16 bosons with Coulomb, linear and harmonic forces in 2D

In the 2D continuum (ħ = 1), 16 bosons have H = Σ pᵢ²/2 + Σ (−1/rᵢⱼ + rᵢⱼ + rᵢⱼ²), with 120 pairs. Bound the lowest energy E at zero total momentum.

Final and intermediate bounds are rounded outwards (lower ones down, upper ones up), with their coefficients rounded in the safe direction. Gaps come from the printed numbers.

1. Hall and Post's identity. At zero total momentum Σ pᵢ² = Σ (pᵢ − pⱼ)²/16, so H is 1/8 of a sum over pairs of h = −∇² − 8/r + 8r + 8r².

2. A Coulomb envelope. Positive powers of r are convex in 1/r, so they lie above their tangents, and −∇² − g/r ≥ −g²/(2ℓ + 1)² at angular momentum ℓ.
Touching at r = 0.06, h ≥ −∇² + 1.0464 − 8.032256/r ≥ 1.0464 − 8.032256²/1 ≥ −63.48.
So E ≥ 15(−63.48) = −952.2.

3. Local energies. If φu > 0 and Q = r(h − ε)(φu)/φ ≥ 0, then h ≥ ε at that angular momentum, by Barta's inequality. The polynomial u is the series solution of Q = 0, cut off and rounded down.
ε = −70, φ = exp(−8.1r − 0.7r²): Q = −ru″ − (1 − 16.2r − 2.8r²)u′ + (0.1 + 7.19r − 14.68r² + 6.04r³)u.
Then u = 1 + 0.1r gives Q ≥ 8.82r − 13.681r² + 4.572r³ + 0.604r⁴ ≥ r(r − 1.208)²(6.0312 + 0.604r), term by term.
ε = −62.96, φ = exp(−8.1r − 0.7r²): Q = −ru″ − (1 − 16.2r − 2.8r²)u′ + (0.1 + 0.15r − 14.68r² + 6.04r³)u.
Then u = 1 + 0.1r + 0.445r² gives Q ≥ 0.0775r² + 7.130r³ − 5.929r⁴ + 2.687r⁵ ≥ 0, as 5.929² ≤ 4·7.130·2.687.
The first polynomial gives E ≥ 15(−70) = −1050, and the last E ≥ 15(−62.96) = −944.4.

4. A trial state. With all 16 in exp(−r²/2), the relative motion has the oscillator energy 15, half of it kinetic, and Σ⟨1/rᵢⱼ⟩ = 120·√(π/2) ≥ 150.39, Σ⟨rᵢⱼ⟩ = 120·√(π/2) ≤ 150.40 and Σ⟨rᵢⱼ²⟩ = 120·2 = 240.

5. The upper bound. Stretching that state by t gives ⟨H⟩ ≤ 15/(2t²) − 150.39/t + 150.4t + 240t². At t = 0.098, E ≤ −736.6.

Result: −944.4 ≤ E ≤ −736.6. Relative to the trial state's kinetic energy, (15/2)/0.098² ≈ 781, the gaps are 27.6% (Coulomb envelope), 40.1% (first polynomial) and 26.6% (last polynomial). The pair's numerical solution, which guided each ε, would give −942.4 (uncertified).

Second case. 16 bosons have H = Σ pᵢ²/2 + Σ (−2/rᵢⱼ + rᵢⱼ + rᵢⱼ²/4), with 120 pairs.

1. Hall and Post's identity. At zero total momentum Σ pᵢ² = Σ (pᵢ − pⱼ)²/16, so H is 1/8 of a sum over pairs of h = −∇² − 16/r + 8r + 2r².

2. A Coulomb envelope.
Touching at r = 0.03, h ≥ −∇² + 0.4854 − 16.007308/r ≥ 0.4854 − 16.007308²/1 ≥ −255.8.
So E ≥ 15(−255.8) = −3837.

3. Local energies.
ε = −340, φ = exp(−17r − 0.35r²): Q = −ru″ − (1 − 34r − 1.4r²)u′ + (1 + 52.4r − 15.8r² + 1.51r³)u.
Then u = 1 + r gives Q ≥ 87.4r + 38r² − 14.3r³ + 1.51r⁴ ≥ 0, as 14.3² ≤ 4·38·1.51.
ε = −310, φ = exp(−17r − 0.35r²): Q = −ru″ − (1 − 34r − 1.4r²)u′ + (1 + 22.4r − 15.8r² + 1.51r³)u.
Then u = 1 + r + 14r² + 100r³ gives Q ≥ 1.4r + 74r² + 10600r³ + 2440r⁴ − 1560r⁵ + 151r⁶ ≥ r³(r − 6.0)²(252 + 151r), term by term.
The first polynomial gives E ≥ 15(−340) = −5100, and the last E ≥ 15(−310) = −4650.

4. A trial state. As in the last case.

5. The upper bound. Stretching that state by t gives ⟨H⟩ ≤ 15/(2t²) − 300.78/t + 150.4t + 60t². At t = 0.05, E ≤ −3007.

Result: −3837 ≤ E ≤ −3007. Relative to the trial state's kinetic energy, (15/2)/0.05² = 3000, the gaps are 27.7% (Coulomb envelope), 69.8% (first polynomial) and 54.8% (last polynomial). The pair's numerical solution would give −3832 (uncertified).